Effective mass along ∇z from the ground state's density, in an orthorhombic lattice with space group Pba2

In the infinite continuum, H = −∇² + (∇²√ρ)/√ρ has ground state √ρ, where

ρ = 1 + 0.15 C₁ − 0.15 C₂ − 0.7 C₃ − 0.15 C₄
C₁ = cos z
C₂ = sin z
C₃ = cos x cos y cos z
C₄ = sin 2x sin y

The coordinates are the phases of the reciprocal basis vectors, in which ∇² = ∂x² + 1.5∂y² + 2∂z². For small k along ∇z the lowest band is φ|k|². Bound φ = m/m*, which is also a mean-field condensate's superfluid fraction at this density.

Bounds are rounded outwards (lower ones down, upper ones up). Percentages come from the printed numbers.

For periodic u, the state √ρ exp(iκ(z + u)) has energy κ²J, where J = ⟨ρ|∇(z + u)|²⟩ is a mean over the cell. The best u is exact to order κ², so φ = min J/2. Subdividing the cell proves 0.13 ≤ ρ ≤ 1.87, so φ ≥ 0.13. By Cauchy–Schwarz, any conserved current also gives a lower bound. A uniform one gives φ ≥ 1/⟨1/ρ⟩ ≥ 0.88, and straight streamlines (Leggett) the mean of each line's harmonic mean, φ ≥ 0.90. At fixed z, ρ averages to 1 + 0.15 cos z − 0.15 sin z, so the best u(z) gives the harmonic mean of that, φ ≤ 0.978.

Any u has a residual r = ∇·ρ∇(z + u), and correcting it would lower J by exactly ⟨r (−∇·ρ∇)⁻¹ r⟩. Replacing ρ there by its extremes puts the minimum between J − R/0.13 and J − R/1.87, where R = ⟨r (−∇²)⁻¹ r⟩. These 15 waves are needed, with −∇²f = tf:

wave | t | mean square
f₁ = cos z | 2 | 1/2
f₂ = sin z | 2 | 1/2
f₃ = cos x cos y sin z | 4.5 | 1/8
f₄ = cos x cos y | 2.5 | 1/4
f₅ = sin 2x sin y cos z | 7.5 | 1/8
f₆ = sin 2x sin y sin z | 7.5 | 1/8
f₇ = cos 2z | 8 | 1/2
f₈ = sin 2z | 8 | 1/2
f₉ = sin x sin 2y sin z | 9 | 1/8
f₁₀ = cos x cos y cos 2z | 10.5 | 1/8
f₁₁ = cos x cos y sin 2z | 10.5 | 1/8
f₁₂ = cos 2x sin 2z | 12 | 1/4
f₁₃ = cos 2y sin 2z | 14 | 1/4
f₁₄ = sin 3x sin 2y sin z | 17 | 1/8
f₁₅ = cos 2x cos 2y sin 2z | 18 | 1/8

∇z·∇C₁ = −2 f₂, ∇z·∇C₂ = 2 f₁, ∇z·∇C₃ = −2 f₃ and ∇z·∇C₄ = 0. So u = 0 has r = −0.3 f₁ − 0.3 f₂ + 1.4 f₃ and R = 0.3²×(1/2)/2 + 0.3²×(1/2)/2 + 1.4²×(1/8)/4.5 ≈ 0.09944, giving 0.617 ≤ φ ≤ 0.974, which gains nothing from below. Next vary u in f₁, f₂ and f₃.

−∇·(C₁∇f₁) = 2 f₇
−∇·(C₂∇f₁) = 2 f₈
−∇·(C₃∇f₁) = 2 f₁₀
−∇·(C₄∇f₁) = 2 f₅
−∇·(C₁∇f₂) = 2 f₈
−∇·(C₂∇f₂) = −2 f₇
−∇·(C₃∇f₂) = 2 f₁₁
−∇·(C₄∇f₂) = 2 f₆
−∇·(C₁∇f₃) = (13/4) f₁₁
−∇·(C₂∇f₃) = (5/4) f₄ − (13/4) f₁₀
−∇·(C₃∇f₃) = (1/2) f₈ + (3/4) f₁₂ + (7/8) f₁₃ + (9/8) f₁₅
−∇·(C₄∇f₃) = f₉ + 2 f₁₄

With coefficients c₁, c₂ and c₃, J = 2 + 0.3 c₁ + 0.3 c₂ − 0.35 c₃ + c₁² + c₂² + 0.5625 c₃². Near its minimum, u = −0.15 f₁ − 0.15 f₂ + 0.31 f₃ has J ≈ 1.9006 and
r = 0.005 f₃ + 0.058125 f₄ − 0.045 f₅ − 0.045 f₆ + 0.09 f₇ + 0.1085 f₈ + 0.0465 f₉ − 0.361125 f₁₀ − 0.361125 f₁₁ + 0.16275 f₁₂ + 0.189875 f₁₃ + 0.093 f₁₄ + 0.244125 f₁₅.
Then R ≈ 0.00646 (its largest parts being 24% from f₁₁, 24% from f₁₀ and 11% from f₈), so 0.925 ≤ φ ≤ 0.949. The best u has the symmetry of ∇z·∇ρ, and all such waves up to a cutoff give:

symmetrized waves in u | J/2 ≤ | φ ≥ | φ ≤ | width/(1 − φ) | time
6 with t ≤ 4.5 | 0.951 | 0.926 | 0.949 | 43% | 1 ms
17 with t ≤ 8 | 0.950 | 0.930 | 0.949 | 35% | 0.9 ms
40 with t ≤ 16.5 | 0.9471 | 0.9423 | 0.9467 | 8.2% | 1 ms
92 with t ≤ 28 | 0.94631 | 0.94553 | 0.94626 | 1.4% | 2 ms
205 with t ≤ 48.5 | 0.94618 | 0.94603 | 0.94617 | 0.26% | 4 ms
453 with t ≤ 81.5 | 0.946145 | 0.946126 | 0.946144 | 0.033% | 15 ms

So 1.056921 ≤ m*/m ≤ 1.056942. Second order in ρ − 1 gives 1 − 0.09944/2, which is provably too high, by about 7.7% of 1 − φ. Along ∇x, φ lies in [0.9811, 0.9812], so that direction is lighter. Along ∇y, φ lies in [0.9764, 0.9765], so that direction is lighter.

Changing the modulation gives:

ρ | second order | certified φ
1 + 0.075 C₁ − 0.075 C₂ − 0.35 C₃ − 0.075 C₄ | 0.9876 | [0.9873, 0.9874]
1 − 0.15 C₂ − 0.7 C₃ − 0.15 C₄ | 0.9615 | [0.9592, 0.9593]
1 + 0.15 C₁ − 0.7 C₃ − 0.15 C₄ | 0.9615 | [0.9584, 0.9585]
1 + 0.15 C₁ − 0.15 C₂ − 0.15 C₄ | 0.9775 | [0.9772, 0.9773]
1 + 0.15 C₁ − 0.15 C₂ − 0.7 C₃ | 0.9503 | [0.9462, 0.9463]